Exact dimer ground states of a spin-(3/2, 3/2, ½) chain with one dimer and a lone spin per cell

Each cell n ∈ ℤ has spins aₙ, bₙ and cₙ of lengths 3/2, 3/2 and ½ (ħ = 1), in that order. With Tₙ = aₙ + bₙ,

H = D + λV, D = Σₙ 0.5 Tₙ², V = Σₙ [cₙ·Tₙ₊₁ − cₙ·Tₙ].

Singlets on these dimers have energy 0. Bracket the range −λ₋ ≤ λ ≤ λ₊ in which no state is lower.

Bounds are rounded outwards (lower ones down, upper ones up). Percentages come from the printed bounds.

If C is a spin, or a sum of spins, outside a dimer of total spin T, and has length at most ℓ, then −r T²/2 ≤ C·T ≤ ℓ T²/2, with r = 1 for ℓ = ½ and ℓ + 1 otherwise, the triplet being the worst case. H ≥ 0 as long as each dimer's term in D pays for its terms in λV.

For λ > 0, the terms of V, grouped by dimer, obey cₙ₋₁·Tₙ − cₙ·Tₙ ≥ −(1 + 1/2) Tₙ²/2, so λ₊ ≥ 2/3. H is also the sum of the translates of

0.5 T₂² + λ[c₁·T₂ − c₂·T₂],

which on c₁…c₂ first turns negative at |λ| = 0.7071 for total spin 1, 1.2247 for 2 and 1.7321 for 3 (and no sooner for any other), so λ₊ ≥ 0.707.

Any state with ⟨λV⟩ < 0 wins once |λ| > ⟨D⟩/|⟨V⟩|. Trial states that gained little or nothing are left out. As a product state that repeats every two cells, couple a₁ with b₁ to a singlet, so that ⟨a₁·b₁⟩ = −15/4; couple c₁ + a₂ (spin 2) with b₂ to total spin ½, pointing up, so that ⟨c₁·b₂⟩ = −9/8, ⟨a₂·b₂⟩ = −27/8, ⟨cᶻ₁⟩ = 1/4, ⟨aᶻ₂⟩ = 3/4 and ⟨bᶻ₂⟩ = −1/2; point c₂ up. Per cell this has ⟨D⟩ = 3/16 and ⟨V⟩ = −1/4, so λ₊ ≤ 3/4. The best state of a finite run, with singlets and unpolarized lone spins elsewhere, gives λ₊ ≤ 0.7072 on c₁…c₂ (total spin 1). Sharing each term among its copies in a cluster, equally or optimally, gives these lower bounds on λ₊:

best cluster tried of each length | equal shares | optimized | short of 0.7072 by | time
c₁…c₂ | 0.7071 | 0.7071 | 0.014% | 0.02 s

So 0.7071 ≤ λ₊ ≤ 0.7072. The lower bound comes from the row c₁…c₂, and the upper from the finite run c₁…c₂, by separate certificates that are not printed.

For λ < 0, the terms of −V, grouped by dimer, obey cₙ·Tₙ − cₙ₋₁·Tₙ ≥ −(1 + 1/2) Tₙ²/2, so λ₋ ≥ 2/3. H is also the sum of the translates of

0.5 T₂² + λ[c₁·T₂ − c₂·T₂],

which on c₁…c₂ first turns negative at |λ| = 0.7071 for total spin 1, 1.2247 for 2 and 1.7321 for 3 (and no sooner for any other), so λ₋ ≥ 0.707.

As a product state that repeats every two cells, couple a₁ with b₁ to a singlet, so that ⟨a₁·b₁⟩ = −15/4; couple a₂ + c₂ (spin 2) with b₂ to total spin ½, pointing up, so that ⟨a₂·b₂⟩ = −27/8, ⟨b₂·c₂⟩ = −9/8, ⟨aᶻ₂⟩ = 3/4, ⟨cᶻ₂⟩ = 1/4 and ⟨bᶻ₂⟩ = −1/2; point c₁ up. Per cell this has ⟨D⟩ = 3/16 and ⟨V⟩ = 1/4, so λ₋ ≤ 3/4. Finite runs give λ₋ ≤ 0.7072 on c₁…c₂ (total spin 1). Clusters give these lower bounds on λ₋:

best cluster tried of each length | equal shares | optimized | short of 0.7072 by | time
c₁…c₂ | 0.7071 | 0.7071 | 0.014% | 0.02 s

So 0.7071 ≤ λ₋ ≤ 0.7072. The lower bound comes from the row c₁…c₂, and the upper from the finite run c₁…c₂, by separate certificates that are not printed.